Random isotopes in a harmonic square tube: the zero-point energy

Atoms of mass 1 on the infinite square tube (four legs, joined by a ring of rungs at every step) have one displacement x each. A site has 2 leg bonds and 2 rung bonds. A bond costs ½K(x_i − x_j)², with K = 2 (leg) and 1 (rung). Independently, with probability 1/3, each atom has its mass multiplied by 1/9.
Bound the quantum ground-state energy per atom, e, with ħ = 1.

Bounds and ranges, including those in percent, are rounded outwards (lower ends down, upper ends up). Gaps and other percentages come from the printed bounds.

Let ξ = 1 or 9 be the factor on an atom's inverse mass, so that ξ_k = ⟨ξᵏ⟩ = 11/3, 83/3, 731/3, 6563/3, 59051/3. With D the force-constant matrix in mass-weighted coordinates, e = ½ tr √D per atom. This is 1.1658 to 1.1659 if every ξ = 1, and 3.4975 to 3.4977 if every ξ = 9. It is jointly concave in the ξ's and, as a trace norm, jointly convex in their square roots. By Jensen's inequality, the uniform crystal with ξ = 11/3 gives e ≤ 2.233, and that with ξ = 25/9 = ⟨√ξ⟩² gives e ≥ 1.943. The latter is also the energy of two pure domains, up to rounding.

At most μ₀ = 1 mode per atom can have ω > 0. The moments μ_k = tr Dᵏ per atom are sums over closed walks on the atoms. Staying has the weight 6/m, and stepping along a bond −K/m. Using one atom j times brings a factor ξ_j:
μ₁ = 6ξ₁ = 22
μ₂ = 36ξ₂ + 10ξ₁² = 10174/9
μ₃ = 216ξ₃ + 180ξ₁ξ₂ = 70892
μ₄ = 1296ξ₄ + 1440ξ₁ξ₃ + 754ξ₂² + 132ξ₁²ξ₂ + 34ξ₁⁴ = 385087432/81
μ₅ = 7776ξ₅ + 10800ξ₁ξ₄ + 11820ξ₂ξ₃ + 1980ξ₁²ξ₃ + 1980ξ₁ξ₂² + 1020ξ₁³ξ₂ = 8985879184/27

Now 2e sums ω over the modes, and μ_k sums ω²ᵏ. By Hölder's inequality, e ≤ ½√(μ₀μ₁) ≤ 2.3453 and e ≥ ½√(μ₁³/μ₂) ≥ 1.5345. Polynomials that are nonnegative for ω ≥ 0 and have no odd power beyond ω, summed over the modes, do better:
(ω − 3)²(ω − 8)²(ω² + 22ω + 145) = ω⁶ − 170ω⁴ + 13465ω² − 63888ω + 83520 ≥ 0, so 127776e ≤ 83520μ₀ + 13465μ₁ − 170μ₂ + μ₃, or e ≤ 2.0229.
ω(ω − 4)²(ω − 8)²(11ω³ + 264ω² + 2224ω + 6912) = 11ω⁸ − 1824ω⁶ + 105216ω⁴ − 3031040ω² + 7077888ω ≥ 0, so 14155776e ≥ 3031040μ₁ − 105216μ₂ + 1824μ₃ − 11μ₄, or e ≥ 1.7486.

Such polynomials with n double roots need the moments up to μ_2n, and the best roots are Gauss nodes. The moments are exact, from an expansion in the fluctuations of ξ with the listed number of terms.
n | μ_2n/μ_(2n−1) | terms | e ≥ | e ≤ | gap/upper bound | seconds from n − 1 to n
2 | 67.1 | 219 | 1.760 | 2.018 | 13% | 0.003
3 | 72.4 | 1142 | 1.891 | 1.984 | 4.7% | 0.005
4 | 76.2 | 5403 | 1.924 | 1.975 | 2.6% | 0.01
5 | 79.0 | 23944 | 1.935 | 1.970 | 1.8% | 0.05
6 | 81.0 | 102046 | 1.9432 | 1.9652 | 1.1% | 0.3
8 | 83.8 | 1682432 | 1.9515 | 1.9630 | 0.59% | 5
In all, 1.9515 ≤ e ≤ 1.9630.

The random mixture lies 0.4% to 1.1% above two pure domains, so zero-point motion strictly favours demixing. At other probabilities, with n = 7 or the domains for the lower bound:
probability | μ₁ | μ₂ | e ≥ | e ≤ | excess over domains
0.1 | 10.8 | 356.4 | 1.3989 (domains) | 1.4097 | at most 0.77%
0.25 | 18 | 846 | 1.7525 | 1.7671 | 0.2% to 1.1%
0.5 | 30 | 1726 | 2.3397 | 2.3550 | 0.3% to 1.1%
0.75 | 42 | 2686 | 2.9215 | 2.9342 | 0.2% to 0.7%
0.9 | 49.2 | 3300.4 | 3.2658 | 3.2757 | 0.03% to 0.35%